Anticommutation bounds for the XYZ model on a 9-site fragment of the face-centred cubic lattice

With Pauli matrices X, Y, Z on 9 sites, H is the sum of
XᵢXⱼ + 2YᵢYⱼ + 3ZᵢZⱼ on i–j = 1–3, 1–4, 2–4, 2–5, 3–4, 3–6, 3–7, 4–5, 4–6, 4–9, 5–8, 5–9
Bound its lowest eigenvalue E₀.

Bounds, including those on the stars' eigenvalues, are rounded outwards (lower ones down, upper ones up). Percentages come from the printed bounds.

The 36 terms alone give E₀ ≥ −12×1 − 12×2 − 12×3 = −72. If strings P anticommute in pairs, (Σ cP)² = Σ c². Split H into such groups, and add up their minima:
  X₁X₃ + 2Y₁Y₄ + 3Z₃Z₄ ≥ −√14
  2Y₁Y₃ + 3Z₃Z₆ + X₃X₇ ≥ −√14
  3Z₁Z₃ + X₃X₆ + 2Y₃Y₇ ≥ −√14
  X₁X₄ + 2Y₃Y₄ + 3Z₄Z₉ ≥ −√14
  3Z₁Z₄ + 2Y₄Y₆ + X₄X₉ ≥ −√14
  X₂X₄ + 2Y₂Y₅ + 3Z₄Z₅ ≥ −√14
  2Y₂Y₄ + X₄X₅ + 3Z₄Z₆ ≥ −√14
  3Z₂Z₄ + X₄X₆ + 2Y₄Y₉ ≥ −√14
  X₂X₅ + 3Z₅Z₈ + 2Y₅Y₉ ≥ −√14
  3Z₂Z₅ + 2Y₅Y₈ + X₅X₉ ≥ −√14
  X₃X₄ + 2Y₃Y₆ + 3Z₃Z₇ ≥ −√14
  2Y₄Y₅ + X₅X₈ + 3Z₅Z₉ ≥ −√14
So E₀ ≥ −12×√14 ≥ −44.900.

Or split H into stars, each with half of each of one site's bonds. Their lowest eigenvalues are at least −4.114 for {1,2,6,9}, −6.947 for {3,5}, −9.885 for {4} and −3 for {7,8}, so E₀ ≥ −46.235.

From above, take a stabilizer state with Z₁Z₄ = Z₂Z₄ = X₃X₇ = Y₃Y₇ = Z₄Z₆ = Z₄Z₉ = X₅X₈ = Y₅Y₈ = −1. Then Z₃Z₇ = −X₃X₇·Y₃Y₇ = −1 and Z₅Z₈ = −X₅X₈·Y₅Y₈ = −1. The other 26 terms average 0, as each anticommutes with one of these (X₁X₃ with Z₁Z₄, Y₁Y₃ with Z₁Z₄, Z₁Z₃ with X₃X₇, X₁X₄ with Z₂Z₄, Y₁Y₄ with Z₂Z₄, X₂X₄ with Z₁Z₄, Y₂Y₄ with Z₁Z₄, X₂X₅ with Z₂Z₄, …). So E₀ ≤ −6×3 − 2×2 − 2×1 = −24.

Diagonalization certifies −30.75496 ≤ E₀ ≤ −30.75495. Relative to that upper bound, the groups are 46% off, the stars 50% and the stabilizer state 22%. A moment bound minimizes ⟨H⟩ requiring only ⟨O†O⟩ ≥ 0, for O in the span of 1 and:
  the 27 single Paulis (39 moments after symmetry): E₀ ≥ −48.001, 56% off
  the 36 terms, knowing only which anticommute (Lovász): E₀ ≥ −44.900, 46% off
  the terms, with their true products (105 moments): E₀ ≥ −32.012, 4.1% off
  + all strings on a site or bond (210 moments, 0.1 s): E₀ ≥ −31.579, 2.7% off
  + products of touching terms (792 moments, 4 s): E₀ ≥ −30.782, 0.088% off
  + products of any two terms (1647 moments, 65 s): E₀ ≥ −30.7550, <0.001% off

Uncertified means of each type of term:
term | Lovász | last relaxation | a ground state
XX | −0.267 | −0.285 | −0.285
YY | −0.535 | −0.330 | −0.330
ZZ | −0.802 | −0.539 | −0.539